Gap of an Ising-like XXZ ferromagnet on the body-centred cubic lattice

Spins ½ sit on the body-centred cubic lattice (each site has 8 neighbours). H sums a term h over the bonds: P + 3Q, where P projects on |↑↑⟩ − |↓↓⟩ and Q on the singlet. Bound the least nonzero level Δ in the limit of large tori.

All bounds are rounded outwards (lower ones down, upper ones up). The percentage width comes from the printed bounds.

In Pauli matrices, h = 1 − XX′ − (1/2)YY′ − (1/2)ZZ′. The two uniform products of |↑⟩ ± |↓⟩ have zero energy, and overlap by 0 per site.

Upper bounds. Call one ground state's spin 0 and the orthogonal spin 1. Then h gives 01 the energy 2, with amplitude −1 for 01 ↔ 10. Waves of a few flips become orthogonal to both ground states on large tori. One flip spread evenly over all sites costs 8 × 1 = 8.

Lower bounds come from H² ≥ γH. In H², products of disjoint bonds are ≥ 0, and adjacent ones obey {h,h′} ≥ −c(h + h′), with c set by the worse parity sector of three spins:
on ↑↑↑, ↓↓↑, ↓↑↓, ↑↓↓: h + h′ = [[2,−1,0,−1], [−1,4,−3,0], [0,−3,6,−3], [−1,0,−3,4]]/2, {h,h′} = [[1,−2,3,−2], [−2,3,−6,5], [3,−6,9,−6], [−2,5,−6,3]]/2, c = 1/2
Also h ≤ h² ≤ 3h. So each bond is left with γ = 1 − 14 × 1/2 ≈ −6.0, which proves nothing.

Knabe's argument squares the star of bonds at each site, which counts each adjacent pair once and each h² twice. The star of 8 has gap ≥ 1.45. Then each bond is left with γ = 1.45 + 1.45 − 3 ≈ −0.10, which proves nothing.
The squares of bonds have gap 2. Square each instead, with weight 1/3 so that no product is overcounted, correct the count of h², and pay c for the adjacent pairs left over. Then each bond is left with γ = 4 × 2 − 9 − 6 × 1/2 ≈ −4.0, which proves nothing.

A semidefinite program instead splits H² − γH, sharing out its nearby products and each P and Q among clusters so that every cluster's operator is ≥ 0:
clusters added | shapes so far | unknown weights | Δ ≥ | seconds
three connected sites | 3 | 6 | fails (≈ −4.5) | 0.02
a site with its neighbours and all their mutual bonds | 4 | 11 | 1.47 | 2
loops of 4 sites | 6 | 20 | 7.64 | 3
all connected sets of 4 | 16 | 89 | 7.99998 | 4

So 7.99998 ≤ Δ ≤ 8, a width of under 0.001% of the upper bound.